Temple and Schur bounds for Fe₂Mn as a triangle

Sites 1, 3 are Fe³⁺ (s = 5/2); site 2 is Mn³⁺ (s = 2). H = Σ J Sᵢ·Sⱼ over 3 bonds (model values, cm⁻¹):
J = 30 on 1–2
J = 25 on 2–3
J = 10 on 1–3
Bound E(S), the lowest energy of total spin S, and find the ground state's spin.

Bounds are rounded outwards (lower ones down, upper ones up), and the squared elements w and the terms of Schur's sum are rounded up. Errors and differences come from the printed numbers.

With S(…) summing spins, H is H₀ = 10 S₁·S₃ + 25 S(1,3)·S₂ plus V = 5 S₁·S₂. If S(1,3) has spin a, H₀ has Kambe's levels ε = −7.5 a(a+1) + 12.5 S(S+1) − 162.5. Also 5 S₁·S₂ ≥ −5×2×(5/2 + 1) = −35.

By Weyl, a sector's nth level is at least its nth ε − 35; ρ is this bound for n = 2. Its first Kambe state has ⟨H⟩ = η ≥ E, where each bond of V adds J × projection factors × the dot product of the groups it joins. V's squared elements w to other states follow from 6j symbols, and only nonzero ones are listed. Temple gives E ≥ η − Σw/(ρ − η) if η < ρ. The Schur complement gives E ≥ L if L < ρ and Σ w/(ε − 35 − L) ≤ η − L.

S = 3, 5 multiplets: a = 5 at ε = −237.5, 4 at −162.5, 3 at −102.5, 2 at −57.5, …
  η = −237.5 + 5×(1/2)×(−12) = −267.5, and ρ = −197.5.
  To a = 4 at −162.5: w = 5²×11/6 < 45.84
  Temple: E ≥ −267.5 − 45.84/70 ≥ −268.155.
  Schur: L = −268.149 works, as 45.84/70.649 ≤ 0.6489 ≤ 0.649.

S = 2, 5 multiplets: a = 4 at ε = −237.5, 3 at −177.5, 2 at −132.5, 1 at −102.5, …
  η = −237.5 + 5×(1/2)×(−10) = −262.5, and ρ = −212.5.
  To a = 3 at −177.5: w = 5²×20/7 < 71.43
  Temple: E ≥ −262.5 − 71.43/50 ≥ −263.929.
  Schur: L = −263.89 works, as 71.43/51.39 ≤ 1.39 ≤ 1.39.

S = 1, 3 multiplets: a = 3 at ε = −227.5, 2 at −182.5, 1 at −152.5.
  η = −227.5 + 5×(1/2)×(−8) = −247.5, and ρ = −217.5.
  To a = 2 at −182.5: w = 5²×27/10 = 67.5
  Temple: E ≥ −247.5 − 67.5/30 ≥ −249.750.
  Schur: L = −249.603 works, as 67.5/32.103 ≤ 2.1027 ≤ 2.103.

Diagonalization certifies −268.02636 ≤ E(3) ≤ −268.02635. Errors from that upper end, relative to η − E ≈ −267.5 + 268.02635 = 0.52635, with Schur and Ritz keeping the lowest Kambe states exactly:
  Weyl: ≥ −272.5 (850%)
  Temple: ≥ −268.155 (24%)
  1 state: ≥ −268.149 (23%), ≤ −267.5 (100%)
  2 states: ≥ −268.0276 (0.24%), ≤ −268.0207 (1.1%)
  3 states: ≥ −268.02637 (<0.01%), ≤ −268.02630 (<0.01%)
Second-order perturbation theory, −267.5 − 45.84/75 ≈ −268.111, is too low by 16% of η − E.

For other spins Weyl gives E(0) ≥ −242.5 from a = 2, E(4) ≥ −172.5 from a = 5, E(5) ≥ −47.5 from a = 5, and no less for the rest. So S = 3 is lowest, by between −263.89 + 268.02635 = 4.13635 and −262.5 + 268.02636 = 5.52636 cm⁻¹.